Density-matrix bounds for H₂BCHNH as it twists about C–N, (6e, 6o)

The model geometry is Cs, with these bond lengths in Å: C–N 1.28; B–C 1.56; N–H1 1.03; C–H2 1.10; B–H3, B–H4 1.20. Angles: N–C–B 123°, H2–C–B 121°, H3–B–C 120°, H1–N–C 112°. Dihedrals: N–C–B–H3 88°, H1–N–C–B 0°, H2–C–B–H3 −92°. From there the two halves turn rigidly about C–N, until the dihedral H1–N–C–B is θ = 0°, 30°, 60°, 90°, 120°, 150° and 180°. At each point H is the Coulomb Hamiltonian of 6 electrons in the 6 natural orbitals of a singlet CASSCF/cc-pVDZ solution, with 8 inner orbitals kept full. This finite model is defined by its integrals in double precision, and its lower bounds say nothing about the continuum.

Orbitals at 0° (main atomic weights):
1: σ(C–N, C–H2); N 2p 26%, H2 1s 25%, C 2s 23%
2: σ(C–N, C–H2); C 2p 48%, N 2p 27%
3: π(C–N); N 2p 56%, C 2p 42%
4: π*(C–N); C 2p 54%, N 2p 43%
5: σ*(C–N, C–H2); C 2s 34%, N 2p 21%, C 2p 17%
6: σ*(C–H2); C 2p 41%, H2 1s 41%

E(θ) is H's lowest singlet eigenvalue, in millihartree (mEh) from −119.280 hartree. The correlation energy will mean its depth below the restricted Hartree–Fock solution of H that is reached from Φ, the closed-shell determinant of these orbitals with most weight in that state. How do the lower bounds hold up along this path, and do MP2 or coupled cluster fall below them?

Energy bounds are rounded outwards (lower ones down, upper ones up), and MP2, CCSD and CCSD(T) energies towards E. The bounds' gaps, and the percentages that follow, come from the printed numbers.

⟨H⟩ is linear in the one- and two-electron density matrices (the moments), so its minimum under conditions that every state obeys is a lower bound, here certified in interval arithmetic. The minimizing moments are called the optimum. With annihilators a, occupations n = a†a and their total N, ⟨B†B⟩ ≥ 0 for any linear combination B of monomials aa (D), a†a† (Q) or a†a (G). For aaa (T1) or a†aa (T2), the three-electron terms cancel in ⟨B†B + BB†⟩ ≥ 0. The moments are spin-invariant, and obey the sum rules ⟨X(N − 6)⟩ = ⟨XS_z⟩ = 0 for X = 1 or a†a.

Full CI gives the trial state Ψ, which is numerically exact, so the gaps below are the lower bounds' own slack.
θ | natural occupations | weight of Φ | correlation energy | E ≤
0° | 1.98 1.98 1.93 0.07 0.02 0.02 | 0.95 | 84.9 | −85.247
30° | 1.98 1.98 1.92 0.08 0.02 0.02 | 0.94 | 85.8 | −71.368
60° | 1.98 1.98 1.91 0.09 0.02 0.02 | 0.94 | 87.5 | −32.984
90° | 1.98 1.98 1.92 0.08 0.02 0.02 | 0.94 | 80.8 | 6.063
120° | 1.98 1.98 1.91 0.09 0.02 0.02 | 0.94 | 87.4 | −34.152
150° | 1.98 1.98 1.92 0.08 0.02 0.02 | 0.94 | 85.9 | −71.948
180° | 1.98 1.98 1.93 0.07 0.02 0.02 | 0.94 | 85.1 | −85.588

Lower bounds, with each gap as a share of the correlation energy:
θ | DQ | DQG | DQG+T1 | DQG+T1+T2
0° | −299 (252%) | −90.30 (6.0%) | −86.385 (1.3%) | −85.416 (0.20%)
30° | −283 (247%) | −76.58 (6.1%) | −72.505 (1.3%) | −71.533 (0.19%)
60° | −237 (233%) | −38.58 (6.4%) | −34.106 (1.3%) | −33.138 (0.18%)
90° | −193.5 (247%) | 0.91 (6.4%) | 5.044 (1.3%) | 5.937 (0.16%)
120° | −244 (240%) | −39.63 (6.3%) | −35.385 (1.4%) | −34.309 (0.18%)
150° | −286 (249%) | −77.12 (6.0%) | −73.154 (1.4%) | −72.115 (0.19%)
180° | −301 (253%) | −90.64 (5.9%) | −86.781 (1.4%) | −85.758 (0.20%)
mean seconds | 0.06 | 0.1 | 0.2 | 1.4

Next is the DQG optimum, uncertified. An eigenvalue is the least value of a condition's mean square over B with coefficients of norm 1 (– if above −10⁻⁵).
θ | DQG gap | largest difference from Ψ's occupations | T1 eigenvalue | T2 eigenvalue | gap closed by T1
0° | 5.053 | 0.0073 | −0.0035 | −0.0054 | 77%
30° | 5.212 | 0.0078 | −0.0036 | −0.0055 | 78%
60° | 5.596 | 0.0092 | −0.0038 | −0.0061 | 80%
90° | 5.153 | 0.0065 | −0.0040 | −0.0062 | 80%
120° | 5.478 | 0.0089 | −0.0039 | −0.0059 | 77%
150° | 5.172 | 0.0078 | −0.0037 | −0.0056 | 77%
180° | 5.052 | 0.0073 | −0.0037 | −0.0056 | 76%

At 0°, Ψ has the leading weights |222000⟩ 0.945, |220200⟩ 0.029, |121110⟩ 0.0047 (digits are occupations of that point's natural orbitals, in order). The DQG optimum violates T1, for example on orbitals 1 [σ(C–N, C–H2)], 3 [π(C–N)] and 4 [π*(C–N)]. Take B₁ = a₃↑a₁↓a₁↑ and B₂ = a₄↓a₄↑a₃↑ (braces are anticommutators).
rounded mean of | Ψ | DQG
{B₁†, B₁} = n₁↑n₁↓n₃↑ + (1−n₁↑)(1−n₁↓)(1−n₃↑) = 1 − n₁↑ − n₁↓ − n₃↑ + n₁↑n₁↓ + n₁↑n₃↑ + n₁↓n₃↑ | 0.9525 | 0.9524
{B₂†, B₂} = n₃↑n₄↑n₄↓ + (1−n₃↑)(1−n₄↑)(1−n₄↓) | 0.0005 | −0.0002
{B₁†, B₂} = [n₃↑ + (1−n₃↑)]a†₁↑a†₁↓a₄↓a₄↑ = a†₁↑a†₁↓a₄↓a₄↑ | −0.0143 | −0.0275
The last column's −0.0002 for B₂ is already impossible, and the cross term makes it worse. For B = B₁ + 21B₂, ⟨B†B + BB†⟩ = 0.9524 − 441×0.0002 − 42×0.0275 = −0.2908, against 0.5724 in Ψ. Alone, this 2×2 block gives E ≥ −90.24, closing 1.2% of the gap.

That optimum also violates T2, for example on orbitals 1, 2 [σ(C–N, C–H2)], 4 [π*(C–N)], 5 [σ*(C–N, C–H2)] and 6 [σ*(C–H2)]. Take B₁ = a†₄↓a₆↑a₁↑ and B₂ = a†₄↓a₅↑a₂↑.
rounded mean of | Ψ | DQG
{B₁†, B₁} = n₁↑(1−n₄↓)n₆↑ + (1−n₁↑)n₄↓(1−n₆↑) = n₄↓ − n₁↑n₄↓ + n₁↑n₆↑ − n₄↓n₆↑ | 0.0067 | 0.0083
{B₂†, B₂} = n₂↑(1−n₄↓)n₅↑ + (1−n₂↑)n₄↓(1−n₅↑) | 0.0052 | 0.0028
{B₁†, B₂} = [(1−n₄↓) + n₄↓]a†₁↑a†₆↑a₅↑a₂↑ = a†₁↑a†₆↑a₅↑a₂↑ | −0.0054 | −0.0058
In the last column the cross term's size exceeds the Cauchy–Schwarz limit √(0.0083×0.0028) = 0.0048. For B = B₁ + 2B₂, ⟨B†B + BB†⟩ = 0.0083 + 4×0.0028 − 4×0.0058 = −0.0037, against 0.0059 in Ψ. Alone, this 2×2 block gives E ≥ −90.24, closing 1.2% of the gap.

At 60°, where the DQG gap is largest in mEh, Ψ has the leading weights |222000⟩ 0.936, |220200⟩ 0.038, |121110⟩ 0.0046. The DQG optimum violates T1, for example on orbitals 1 [σ(C–N)], 2 [σ(C–H2)] and 5, 6 [σ*(C–N, C–H2)]. Take B₁ = a₅↓a₅↑a₂↑, B₂ = a₆↑a₅↓a₁↑ and B₃ = a₆↓a₆↑a₂↑.
rounded mean of | Ψ | DQG
{B₁†, B₁} = n₂↑n₅↑n₅↓ + (1−n₂↑)(1−n₅↑)(1−n₅↓) = 1 − n₂↑ − n₅↑ − n₅↓ + n₂↑n₅↑ + n₂↑n₅↓ + n₅↑n₅↓ | 0.0066 | 0.0064
{B₂†, B₂} = n₁↑n₅↓n₆↑ + (1−n₁↑)(1−n₅↓)(1−n₆↑) | 0.0053 | 0.0045
{B₃†, B₃} = n₂↑n₆↑n₆↓ + (1−n₂↑)(1−n₆↑)(1−n₆↓) | 0.0040 | 0.0023
{B₁†, B₂} = −[n₅↓ + (1−n₅↓)]a†₂↑a†₅↑a₆↑a₁↑ = −a†₂↑a†₅↑a₆↑a₁↑ | −0.0052 | −0.0058
{B₁†, B₃} = [n₂↑ + (1−n₂↑)]a†₅↑a†₅↓a₆↓a₆↑ = a†₅↑a†₅↓a₆↓a₆↑ | 0.0031 | 0.0038
{B₂†, B₃} = −[n₆↑ + (1−n₆↑)]a†₁↑a†₅↓a₆↓a₂↑ = −a†₁↑a†₅↓a₆↓a₂↑ | −0.0018 | −0.0010
For B = B₁ + B₂ − B₃, the last column gives ⟨B†B + BB†⟩ = 0.0064 + 0.0045 + 0.0023 − 2×0.0058 − 2×0.0038 + 2×0.0010 = −0.0040, against 0.0029 in Ψ. Alone, this 3×3 block gives E ≥ −38.37, closing 3.8% of the gap.

That optimum also violates T2, for example on orbitals 3 [π(C–N)], 4 [π*(C–N)] and 5 [σ*(C–N, C–H2)]. Take B₁ = a†₃↓a₅↑a₄↑, B₂ = a†₄↓a₅↑a₃↑ and B₃ = a†₅↓a₄↑a₃↑.
rounded mean of | Ψ | DQG
{B₁†, B₁} = (1−n₃↓)n₄↑n₅↑ + n₃↓(1−n₄↑)(1−n₅↑) = n₃↓ − n₃↓n₄↑ − n₃↓n₅↑ + n₄↑n₅↑ | 0.9423 | 0.9414
{B₂†, B₂} = n₃↑(1−n₄↓)n₅↑ + (1−n₃↑)n₄↓(1−n₅↑) | 0.0455 | 0.0481
{B₃†, B₃} = n₃↑n₄↑(1−n₅↓) + (1−n₃↑)(1−n₄↑)n₅↓ | 0.0011 | −0.0001
{B₁†, B₂} = −[n₅↑ + (1−n₅↑)]a†₄↑a†₄↓a₃↓a₃↑ = −a†₄↑a†₄↓a₃↓a₃↑ | 0.1908 | 0.1999
{B₁†, B₃} = [n₄↑ + (1−n₄↑)]a†₅↑a†₅↓a₃↓a₃↑ = a†₅↑a†₅↓a₃↓a₃↑ | −0.0108 | −0.0007
{B₂†, B₃} = −[n₃↑ + (1−n₃↑)]a†₅↑a†₅↓a₄↓a₄↑ = −a†₅↑a†₅↓a₄↓a₄↑ | −0.0033 | −0.0026
The last column's −0.0001 for B₃ is already impossible, and the cross terms make it worse. For B = B₁ − 4B₂ − 10B₃, ⟨B†B + BB†⟩ = 0.9414 + 16×0.0481 − 100×0.0001 − 8×0.1999 + 20×0.0007 − 80×0.0026 = −0.0922, against 0.2059 in Ψ. Alone, this 3×3 block gives E ≥ −38.55, closing 0.5% of the gap.

At 90°, Ψ has the leading weights |222000⟩ 0.945, |220200⟩ 0.032, |121101⟩ 0.0036. The DQG optimum violates T2, for example on orbitals 1 [σ(C–N)], 2 [σ(C–H2)] and 6 [σ*(C–N)]. Take B₁ = a†₁↓a₆↑a₂↑ and B₂ = a†₂↓a₆↑a₂↑.
rounded mean of | Ψ | DQG
{B₁†, B₁} = (1−n₁↓)n₂↑n₆↑ + n₁↓(1−n₂↑)(1−n₆↑) = n₁↓ − n₁↓n₂↑ − n₁↓n₆↑ + n₂↑n₆↑ | 0.0059 | 0.0036
{B₂†, B₂} = n₂↑(1−n₂↓)n₆↑ + (1−n₂↑)n₂↓(1−n₆↑) | 0.0017 | 0.0006
{B₁†, B₂} = −[n₂↑n₆↑ − (1−n₂↑)(1−n₆↑)]a†₂↓a₁↓ = (1 − n₂↑ − n₆↑)a†₂↓a₁↓ | 0.0028 | 0.0029
In the last column the cross term's size exceeds the Cauchy–Schwarz limit √(0.0036×0.0006) = 0.0015. For B = B₁ − B₂, ⟨B†B + BB†⟩ = 0.0036 + 0.0006 − 2×0.0029 = −0.0016, against 0.0020 in Ψ. Alone, this 2×2 block, the better of two tried, gives E ≥ 1.01, closing 1.9% of the gap.

MP2, CCSD (iterated from the CISD amplitudes) and CCSD(T) are floating-point values for the same H, on the restricted Hartree–Fock solution that Φ relaxes to.
θ | HOMO–LUMO gap (hartree) | MP2 | CCSD | CCSD(T)
0° | 0.72 | −66.6 | −84.85 | −84.97
30° | 0.69 | −52.1 | −70.95 | −71.09
60° | 0.65 | −11.8 | −32.43 | −32.69
90° | 0.68 | 25.1 | 6.86 | 6.33
120° | 0.66 | −13.3 | −33.55 | −33.85
150° | 0.70 | −52.7 | −71.50 | −71.66
180° | 0.71 | −66.9 | −85.18 | −85.31
All the values shown lie above the upper bounds, and so above E.

One point's lower bound and another's upper bound enclose E(90°) − E(180°), which the trial energies put at 91.651.
conditions | at least | at most | width over that
DQG | 0.91 − (−85.588) = 86.498 | 6.063 − (−90.64) = 96.703 | 11%
DQG+T1 | 5.044 − (−85.588) = 90.632 | 6.063 − (−86.781) = 92.844 | 2.4%
DQG+T1+T2 | 5.937 − (−85.588) = 91.525 | 6.063 − (−85.758) = 91.821 | 0.32%
DQG+T1+T2 proves that 180° is the lowest of these points in this orbital space, whereas DQG+T1 cannot rule out 0°.